A moment hierarchy for spins 1 on a trivalent cage of 4 quadrilaterals, 4 pentagons and 8 hexagons

All 28 sites have spin s = 1. H = Σ J Sᵢ·Sⱼ over 42 bonds:
J = 1 on the path 1–2–…–28, 1–5, 1–7, 2–10, 3–26, 4–18, 6–16, 8–15, 9–12, 11–25, 13–23, 14–21, 17–20, 19–27, 22–28, 24–28
It has 2.3×10¹³ states and 8 site symmetries. Enclose its ground-state energy E₀.

Bounds are rounded outwards (lower ones down, upper ones up). Gaps and percentages come from the printed bounds.

Luttinger–Tisza. As a matrix, J + diag(μ) ⪰ 0 for μ = 2.62 on {1…8,13,14,15,16,21…28} and 3 on {9,10,11,12,17,18,19,20}. Then H + ½Σ μSᵢ² is a sum of squares, and E₀ ≥ −½Σ μ s(s+1) = −½(20×2.62×2 + 8×3×2) ≥ −76.400. With s² instead, unentangled states have ⟨H⟩ ≥ −38.200.

Or split H into solvable pieces and their symmetry images, and add up the minima. S(A) sums the spins on the sites A:
  0.5 S₁·S(2,5,7) ≥ −0.5×1×(3 + 1) = −2 [8 images]
  0.5 S₂·S(1,3,10) ≥ −0.5×1×(3 + 1) = −2 [8 images]
  0.5 S₃·S(2,4,26) ≥ −0.5×1×(3 + 1) = −2; likewise S₁₄·S(13,15,21), S₁₅·S(8,14,16) and S₂₆·S(3,25,27)
  0.5 S₉·S(8,10,12) ≥ −0.5×1×(3 + 1) = −2 [8 images]
Pairs in several pieces get their full J: 2×0.5 = 1 on 1–2, 1–5, 1–7, 2–3, 2–10, 3–26, 9–10, 9–12 (and pairs equivalent by symmetry). So E₀ ≥ −8×2 − 8×2 − 4×2 − 8×2 = −56. Luttinger–Tisza's optimum would make 0.5 S₉·S(8,10,12) ≈ −3.0, below its minimum.

Singlets on 1–7, 2–3, 4–18, 5–6, 8–15, 9–10, 11–12, 13–14, 16–17, 19–27, 20–21, 22–28, 23–24, 25–26 give E₀ ≤ −14×2 = −28.

Matrix-product states of spin 0 keeping 10, 30, 100 and 300 multiplets (51 s) certify E₀ ≤ −46.943, −48.265, −48.699 and −48.786. From below, minimize ⟨H⟩ over moments that obey ⟨O†O⟩ ≥ 0 for O in a growing span of operators, and two commutator conditions that any ground state meets. Quadratics are Sᵢ·Sⱼ, Sᵢ×Sⱼ and the symmetric traceless tensors SᵢᵃSⱼᵇ (also with i = j). Gaps are relative to the best trial energy, −48.786:
  the identity and the 28 spins, which is Luttinger–Tisza with the best μ (60 moments, <0.1 s): E₀ ≥ −76.361, gap 57%
  + quadratics on the 42 bonds (625 moments, 0.4 s): E₀ ≥ −51.223, gap 5.0%
  + ⟨[H, Sᵢ·Sⱼ×Sₖ]⟩ = 0 on connected sites, where it needs no new moments (625 moments, 0.3 s): no equation qualifies yet, so no gain
  + ⟨[O†, [H, O]]⟩ ≥ 0 on bonds (636 moments, 0.8 s): no gain at this precision
So −1.8294 ≤ E₀/28 ≤ −1.7423. Entanglement gains at least −38.2 + 48.786 = 10.586, and the enclosure's width, 2.437, is 23% of that.

The quadratics gain 25.138 in reaching −51.223. That bound falls to −54.920 (15% of the gain lost) without Sᵢ·Sⱼ, falls to −70.422 (76% of the gain lost) without Sᵢ×Sⱼ and barely changes without the tensors.

Uncertified mean ⟨Sᵢ·Sⱼ⟩ in the last relaxation (trial state in brackets), for 62 of the 378 pairs:
  distance 1: −1.125 (−1.018) on 8 pairs like 1–2, −1.154 (−1.055) on 4 pairs like 1–5, −1.342 (−1.357) on 4 pairs like 1–7, −1.144 (−1.069) on 8 pairs like 2–3, −1.283 (−1.248) on 8 pairs like 2–10, −1.304 (−1.269) on 2 pairs like 3–26, −1.278 (−1.249) on 4 pairs like 9–10
  distance 2: 0.328 (0.283) on 8 pairs like 1–3
  distance 3: −0.674 (−0.606) on 8 pairs like 1–9
  distance 4: 0.554 (0.491) on 8 pairs like 1–12
The pieces' gap of 15% arises as the trial state's unrounded correlations give 0.5 S₁·S(2,5,7) ≈ −1.72 against −2, 0.5 S₂·S(1,3,10) ≈ −1.67 against −2, 0.5 S₃·S(2,4,26) ≈ −1.70 against −2 and 0.5 S₉·S(8,10,12) ≈ −1.86 against −2.

With ⟨H⟩ at most the trial energy, quadratics and commutators certify that in any ground state ⟨Sᵢ·Sⱼ⟩, averaged over the 8 pairs like 1–2, is in [−1.633, −0.37], out of [−2, 1]. Likewise S(S+1) ≤ 84.6, so the total spin is at most 8.